Bose–Hubbard model on the simple cubic lattice at filling 1/2

Each site of the infinite simple cubic lattice holds any number of bosons, n = b†b. A site has 6 neighbours.
H = −Σ_⟨ij⟩ K_ij + Σ u_i, with K_ij = b_i†b_j + h.c. and u = 8n(n − 1).
Bound e, the lowest energy per site at mean density ⟨n⟩ = 1/2.

Bounds and percentage ranges are rounded outwards (lower ends down, upper ends up). Gaps and other percentages come from the printed numbers.

Anderson's bound writes H as a sum of overlapping cluster Hamiltonians h, each at least its lowest level. A chemical potential handles the density: replacing u by v = u + 0.5n shifts e by 0.25. Each h conserves N = Σ n, so small N can be diagonalized (levels at or near the minimum are rounded down, to certified floors). For the tail of large N, h is bounded by a sum of one-site floors, since ±K_ij ≤ n_i + n_j.
A bond has h = −K₁₂ + (1/6)(v₁ + v₂). On |1, 1⟩, |2, 0⟩ (symmetrized) it is [1/6, −2; −2, 17/6]. For N = 0…2 the lowest levels are 0, −0.9167, −0.904. For whole n the floor is (4/3)n² − 2.25n ≥ 2n − 19/6 on each end, so h ≥ 2N − 19/3, which is at least −0.3334 from N = 3 on. So e ≥ −0.25 + 3 × (−0.9167) ≥ −3.001.

For the star of bonds around a site, let h be 0.53u + 1.2n at the centre, plus the mean of 0.47u + 1.16n − 3K over its 6 neighbours. For N = 0…6 the lowest levels are 0, −0.627, −0.939, −1.0799, −1.0798, −0.941, −0.642, and none is below −0.125 from there to N = 9. For whole n the floor is 4.24n² − 6.04n ≥ n − 2.8 on the centre and (47/75)n² − (14/15)n ≥ n − 1.36 on each of 6 tips, so h ≥ N − 10.96, which is at least −0.96 from N = 10 on. The stars add up to H with u replaced by u + 2.36n, so e ≥ −1.18 − 1.0799 ≥ −2.260.

Trial states bound e from above. The best Gutzwiller product of one-site states that was found has probabilities P(0), P(1), … ≈ 0.527, 0.447, 0.026, <0.001, … with |⟨b⟩| = 0.64. From its unrounded amplitudes, on-site energy 0.432 and hopping −2.479 give e ≤ −2.047. Products of clusters of 2 sites, holding 1/6 of the bonds, give −2.055. Those of 4 sites, holding 1/3 of the bonds, give −2.064.

In the table, a cluster's bonds first have equal weights within a class, each with its share of its ends. Then each u, n and bond gets its own weight. The chemical potential is optimized for every entry. Sectors up to the listed N are certified one by one, on symmetric states, which hold the lowest level by Perron–Frobenius. A double star is a bond and every bond that touches it. Gaps from the reweighted bounds to −2.064 are relative to T = 2.48, the size of the hopping energy in the cluster product.
clusters | sites | N ≤ | states in the largest sector | e ≥ (equal) | e ≥ (reweighted) | gap | seconds
bonds | 2 | 24 | 13 | −3.001 | −3.001 | 38% | 0.05
4-rings | 4 | 6 | 16 | −2.496 | −2.496 | 17% | 0.02
two 4-rings on one bond | 6, 6 | 9 | 518 | −2.370 | −2.348 | 11% | 0.4
stars | 7 | 10 | 125 | −2.262 | −2.260 | 7.9% | 0.09
double stars | 12 | 20 | 75098 | −2.230 | −2.209 | 5.8% | 25

Once averaged over the lattice's symmetries, a state has the same ⟨n⟩, ⟨u⟩ and ⟨K⟩ throughout each class, and reweighting exploits that. The optimum of the equally weighted double stars has these uncertified averages:
part | averages | its best share of the class's u or K
α: 2 sites of degree 6 | ⟨n⟩ = 0.50, ⟨u⟩ = 0.368 | 0.63
β: 10 sites of degree 1 | ⟨n⟩ = 0.50, ⟨u⟩ = 0.324 | 0.37
1 bond α–α | ⟨K⟩ = 0.75 | 0.22
10 bonds α–β | ⟨K⟩ = 0.87 | 0.78
After reweighting, ⟨u⟩ = 0.357 on sites and ⟨K⟩ = 0.86 on bonds. Leaving the weights of n, of u or of the bonds unoptimized gives −2.210, −2.214 or −2.229. With all weights free, also making equivalent sites agree on every P(n) up to n = 4 adds nothing visible. At the reweighted optimum (−2.209) the 12-site cluster has N = 6, and P(n) ≈ 0.522, 0.456, 0.022, <0.001, … on a site of degree 6, against 0.526, 0.449, 0.025, <0.001, … in the cluster product. Thus −2.209 ≤ e ≤ −2.064, and the Gutzwiller bound is too high by 0.68% to 6.6% of T.

With the hopping scaled by s, using reweighted stars:
s | e ≥ | Gutzwiller e ≤ | its largest |⟨b⟩|
1/4 | −0.477 | −0.411 | 0.55
1/2 | −1.024 | −0.896 | 0.59
3/4 | −1.623 | −1.446 | 0.62
5/4 | −2.924 | −2.682 | 0.66
3/2 | −3.606 | −3.341 | 0.67
2 | −5.006 | −4.708 | 0.68
As e is concave in s, the true hopping energy at s = 1 is at least (−5.006 + 2.064)/1 = −2.942 and at most (−2.064 + 0.477)/0.75 = −2.116.